Density-matrix bounds for OBNO as O1–B–N bends, (6e, 5o)

The model geometry is planar Cs, with these bond lengths in Å: B–O1 1.20; B–N 1.49; N–O2 1.20. Angles: O1–B–N 170°, O2–N–B 118°. Dihedral: O1–B–N–O2 180°. From there the angle O1–B–N is set to θ = 90°, 105°, 120°, 135°, 150°, 165° and 180°, the two arms turning rigidly in the molecular plane. At each point H is the Coulomb Hamiltonian of 6 electrons in the 5 natural orbitals of a ¹A′ CASSCF/STO-3G solution, with 11 inner orbitals (11 a′) kept full. This finite model is defined by its integrals in double precision, and its lower bounds say nothing about the continuum.

Orbitals at 165° (Cs labels; main atomic weights):
1 (a′): mixed; O2 2s 35%, N 2s 31%, O2 2p 17%
2 (a″): π(B–O1); O1 2p 61%, B 2p 34%
3 (a″): π(N–O2); O2 2p 51%, N 2p 43%
4 (a″): π*(N–O2); O2 2p 46%, N 2p 45%
5 (a″): π*(B–O1, B–N); B 2p 62%, O1 2p 28%

E(θ) is H's lowest singlet eigenvalue, in millihartree (mEh) from −225.750 hartree. The correlation energy will mean its depth below the restricted Hartree–Fock solution of H that is reached from Φ, the closed-shell determinant of these orbitals with most weight in that state. How do the lower bounds hold up along this path, and do MP2 or coupled cluster fall below them?

Energy bounds are rounded outwards (lower ones down, upper ones up), and MP2, CCSD and CCSD(T) energies towards E. The bounds' gaps, and the percentages that follow, come from the printed numbers, and are rounded up where marked ≤.

⟨H⟩ is linear in the one- and two-electron density matrices (the moments), so its minimum under conditions that every state obeys is a lower bound, here certified in interval arithmetic. The minimizing moments are called the optimum. With annihilators a, occupations n = a†a and their total N, ⟨B†B⟩ ≥ 0 for any linear combination B of monomials aa (D), a†a† (Q) or a†a (G). For aaa (T1) or a†aa (T2), the three-electron terms cancel in ⟨B†B + BB†⟩ ≥ 0. The moments are spin-invariant, and obey the sum rules ⟨X(N − 6)⟩ = ⟨XS_z⟩ = 0 for X = 1 or a†a.

Full CI gives the trial state Ψ (¹A′), which is numerically exact, so the gaps below are the lower bounds' own slack.
θ | natural occupations | weight of Φ | correlation energy | E ≤
90° | 1.99 1.94 1.85 0.16 0.06 | 0.89 | 96.1 | 66.400
105° | 1.99 1.93 1.85 0.16 0.06 | 0.89 | 97.7 | −5.738
120° | 1.99 1.93 1.85 0.16 0.06 | 0.89 | 97.6 | −49.587
135° | 1.99 1.93 1.85 0.16 0.06 | 0.89 | 97.2 | −76.347
150° | 1.99 1.93 1.85 0.16 0.06 | 0.89 | 96.7 | −91.602
165° | 1.99 1.93 1.85 0.16 0.06 | 0.89 | 96.4 | −98.305
180° | 1.99 1.93 1.85 0.16 0.06 | 0.89 | 96.2 | −97.943

Lower bounds, with each gap as a share of the correlation energy:
θ | DQ | DQG | DQG+T1 | DQG+T1+T2
90° | 56.55 (10%) | 65.581 (0.85%) | 66.356 (0.046%) | 66.398 (≤ 0.0021%)
105° | −18.64 (13%) | −6.524 (0.80%) | −5.781 (0.044%) | −5.739 (≤ 0.0011%)
120° | −64.71 (15%) | −50.402 (0.84%) | −49.647 (0.061%) | −49.588 (≤ 0.0011%)
135° | −93.19 (17%) | −77.205 (0.88%) | −76.424 (0.079%) | −76.348 (≤ 0.0011%)
150° | −109.88 (19%) | −92.502 (0.93%) | −91.690 (0.091%) | −91.603 (≤ 0.0011%)
165° | −117.85 (20%) | −99.245 (0.98%) | −98.404 (0.10%) | −98.306 (≤ 0.0011%)
180° | −118.7 (22%) | −98.918 (1.0%) | −98.051 (0.11%) | −97.944 (≤ 0.0011%)
mean seconds | 0.05 | 0.08 | 0.1 | 0.3

Next is the DQG optimum, uncertified. An eigenvalue is the least value of a condition's mean square over B with coefficients of norm 1 (– if above −10⁻⁵).
θ | DQG gap | largest difference from Ψ's occupations | T1 eigenvalue | T2 eigenvalue | gap closed by T1
90° | 0.819 | 0.0022 | −0.0050 | −0.0085 | 95%
105° | 0.786 | 0.0019 | −0.0047 | −0.0083 | 95%
120° | 0.815 | 0.0017 | −0.0044 | −0.0080 | 93%
135° | 0.858 | 0.0017 | −0.0043 | −0.0078 | 91%
150° | 0.900 | 0.0017 | −0.0043 | −0.0077 | 90%
165° | 0.940 | 0.0017 | −0.0044 | −0.0078 | 89%
180° | 0.975 | 0.0018 | −0.0044 | −0.0079 | 89%

At 90°, Ψ has the leading weights |22200⟩ 0.891, |22020⟩ 0.065, |20202⟩ 0.016 (digits are occupations of that point's natural orbitals, in order). The DQG optimum violates T1, for example on orbitals 2 [π(B–O1)], 3 [π(N–O2)] and 5 [π*(B–O1, B–N)]. Take B₁ = a₅↑a₂↓a₂↑ and B₂ = a₅↓a₃↑a₂↑ (braces are anticommutators).
rounded mean of | Ψ | DQG
{B₁†, B₁} = n₂↑n₂↓n₅↑ + (1−n₂↑)(1−n₂↓)(1−n₅↑) = 1 − n₂↑ − n₂↓ − n₅↑ + n₂↑n₂↓ + n₂↑n₅↑ + n₂↓n₅↑ | 0.0063 | 0.0057
{B₂†, B₂} = n₂↑n₃↑n₅↓ + (1−n₂↑)(1−n₃↑)(1−n₅↓) | 0.0006 | 0.0000
{B₁†, B₂} = [n₂↑ + (1−n₂↑)]a†₂↓a†₅↑a₅↓a₃↑ = a†₂↓a†₅↑a₅↓a₃↑ | 0.0011 | 0.0021
In the last column B₂ has a mean square of about zero, which by Cauchy–Schwarz leaves no room for such a cross term. For B = B₁ − 2B₂, ⟨B†B + BB†⟩ = 0.0057 + 4×0.0000 − 4×0.0021 = −0.0027, against 0.0043 in Ψ. Alone, this 2×2 block, the better of two tried, gives E ≥ 65.612, closing 3.8% of the gap.

At 165°, Ψ has the leading weights |22200⟩ 0.892, |22020⟩ 0.066, |20202⟩ 0.019. The DQG optimum violates T2, for example on orbitals 2 [π(B–O1)], 3 [π(N–O2)], 4 [π*(N–O2)] and 5 [π*(B–O1, B–N)]. Take B₁ = a†₂↓a₄↑a₃↑ and B₂ = a†₅↓a₅↑a₄↑.
rounded mean of | Ψ | DQG
{B₁†, B₁} = (1−n₂↓)n₃↑n₄↑ + n₂↓(1−n₃↑)(1−n₄↑) = n₂↓ − n₂↓n₃↑ − n₂↓n₄↑ + n₃↑n₄↑ | 0.0064 | 0.0056
{B₂†, B₂} = n₄↑n₅↑(1−n₅↓) + (1−n₄↑)(1−n₅↑)n₅↓ | 0.0006 | −0.0002
{B₁†, B₂} = −[n₄↑ + (1−n₄↑)]a†₃↑a†₅↓a₅↑a₂↓ = −a†₃↑a†₅↓a₅↑a₂↓ | 0.0015 | 0.0029
The last column's −0.0002 for B₂ is already impossible, and the cross term makes it worse. For B = B₁ − 2B₂, ⟨B†B + BB†⟩ = 0.0056 − 4×0.0002 − 4×0.0029 = −0.0068, against 0.0028 in Ψ. Alone, this 2×2 block gives E ≥ −98.969, closing 29% of the gap.

That optimum also violates T1, for example on orbitals 2 [π(B–O1)], 3 [π(N–O2)], 4 [π*(N–O2)] and 5 [π*(B–O1, B–N)]. Take B₁ = a₅↓a₄↑a₂↑ and B₂ = a₅↑a₄↑a₃↓.
rounded mean of | Ψ | DQG
{B₁†, B₁} = n₂↑n₄↑n₅↓ + (1−n₂↑)(1−n₄↑)(1−n₅↓) = 1 − n₂↑ − n₄↑ − n₅↓ + n₂↑n₄↑ + n₂↑n₅↓ + n₄↑n₅↓ | 0.0063 | 0.0050
{B₂†, B₂} = n₃↓n₄↑n₅↑ + (1−n₃↓)(1−n₄↑)(1−n₅↑) | 0.0006 | 0.0002
{B₁†, B₂} = [n₄↑ + (1−n₄↑)]a†₂↑a†₅↓a₅↑a₃↓ = a†₂↑a†₅↓a₅↑a₃↓ | −0.0015 | −0.0029
In the last column the cross term's size exceeds the Cauchy–Schwarz limit √(0.0050×0.0002) = 0.0010. For B = B₁ + 2B₂, ⟨B†B + BB†⟩ = 0.0050 + 4×0.0002 − 4×0.0029 = −0.0058, against 0.0027 in Ψ. Alone, this 2×2 block gives E ≥ −99.186, closing 6.3% of the gap.

At 180°, where the DQG gap is largest in mEh, Ψ has the leading weights |22200⟩ 0.892, |22020⟩ 0.066, |20202⟩ 0.019. The DQG optimum violates T2, for example on orbitals 2 [π(B–O1)], 3 [π(N–O2)], 4 [π*(N–O2)] and 5 [π*(B–O1, B–N)]. Take B₁ = a†₂↓a₄↑a₃↑ and B₂ = a†₅↓a₅↑a₄↑.
rounded mean of | Ψ | DQG
{B₁†, B₁} = (1−n₂↓)n₃↑n₄↑ + n₂↓(1−n₃↑)(1−n₄↑) = n₂↓ − n₂↓n₃↑ − n₂↓n₄↑ + n₃↑n₄↑ | 0.0063 | 0.0054
{B₂†, B₂} = n₄↑n₅↑(1−n₅↓) + (1−n₄↑)(1−n₅↑)n₅↓ | 0.0006 | −0.0002
{B₁†, B₂} = −[n₄↑ + (1−n₄↑)]a†₃↑a†₅↓a₅↑a₂↓ = −a†₃↑a†₅↓a₅↑a₂↓ | 0.0015 | 0.0029
The last column's −0.0002 for B₂ is already impossible, and the cross term makes it worse. For B = B₁ − 2B₂, ⟨B†B + BB†⟩ = 0.0054 − 4×0.0002 − 4×0.0029 = −0.0070, against 0.0027 in Ψ. Alone, this 2×2 block gives E ≥ −98.634, closing 29% of the gap.

That optimum also violates T1, for example on orbitals 2 [π(B–O1)], 3 [π(N–O2)], 4 [π*(N–O2)] and 5 [π*(B–O1, B–N)]. Take B₁ = a₅↓a₄↑a₂↑ and B₂ = a₅↑a₄↑a₃↓.
rounded mean of | Ψ | DQG
{B₁†, B₁} = n₂↑n₄↑n₅↓ + (1−n₂↑)(1−n₄↑)(1−n₅↓) = 1 − n₂↑ − n₄↑ − n₅↓ + n₂↑n₄↑ + n₂↑n₅↓ + n₄↑n₅↓ | 0.0062 | 0.0048
{B₂†, B₂} = n₃↓n₄↑n₅↑ + (1−n₃↓)(1−n₄↑)(1−n₅↑) | 0.0007 | 0.0002
{B₁†, B₂} = [n₄↑ + (1−n₄↑)]a†₂↑a†₅↓a₅↑a₃↓ = a†₂↑a†₅↓a₅↑a₃↓ | −0.0015 | −0.0029
In the last column the cross term's size exceeds the Cauchy–Schwarz limit √(0.0048×0.0002) = 0.0010. For B = B₁ + 2B₂, ⟨B†B + BB†⟩ = 0.0048 + 4×0.0002 − 4×0.0029 = −0.0060, against 0.0030 in Ψ. Alone, this 2×2 block gives E ≥ −98.858, closing 6.2% of the gap.

MP2, CCSD (iterated from the CISD amplitudes) and CCSD(T) are floating-point values for the same H, on the restricted Hartree–Fock solution that Φ relaxes to.
θ | HOMO–LUMO gap (hartree) | MP2 | CCSD | CCSD(T)
90° | 0.59 | 108.6 | 66.71 | 66.479
105° | 0.58 | 37.3 | −5.44 | −5.664
120° | 0.58 | −6.7 | −49.30 | −49.517
135° | 0.58 | −33.7 | −76.06 | −76.282
150° | 0.58 | −49.2 | −91.32 | −91.541
165° | 0.58 | −56.2 | −98.03 | −98.249
180° | 0.59 | −55.9 | −97.67 | −97.891
All the values shown lie above the upper bounds, and so above E.

One point's lower bound and another's upper bound enclose E(180°) − E(165°), which the trial energies put at 0.362.
conditions | at least | at most | width over that
DQG | −98.918 − (−98.305) = −0.613 | −97.943 − (−99.245) = 1.302 | 529%
DQG+T1 | −98.051 − (−98.305) = 0.254 | −97.943 − (−98.404) = 0.461 | 57%
DQG+T1+T2 | −97.944 − (−98.305) = 0.361 | −97.943 − (−98.306) = 0.363 | 0.55%
DQG+T1 proves that 165° is the lowest of these points in this orbital space, whereas DQG cannot rule out 180°.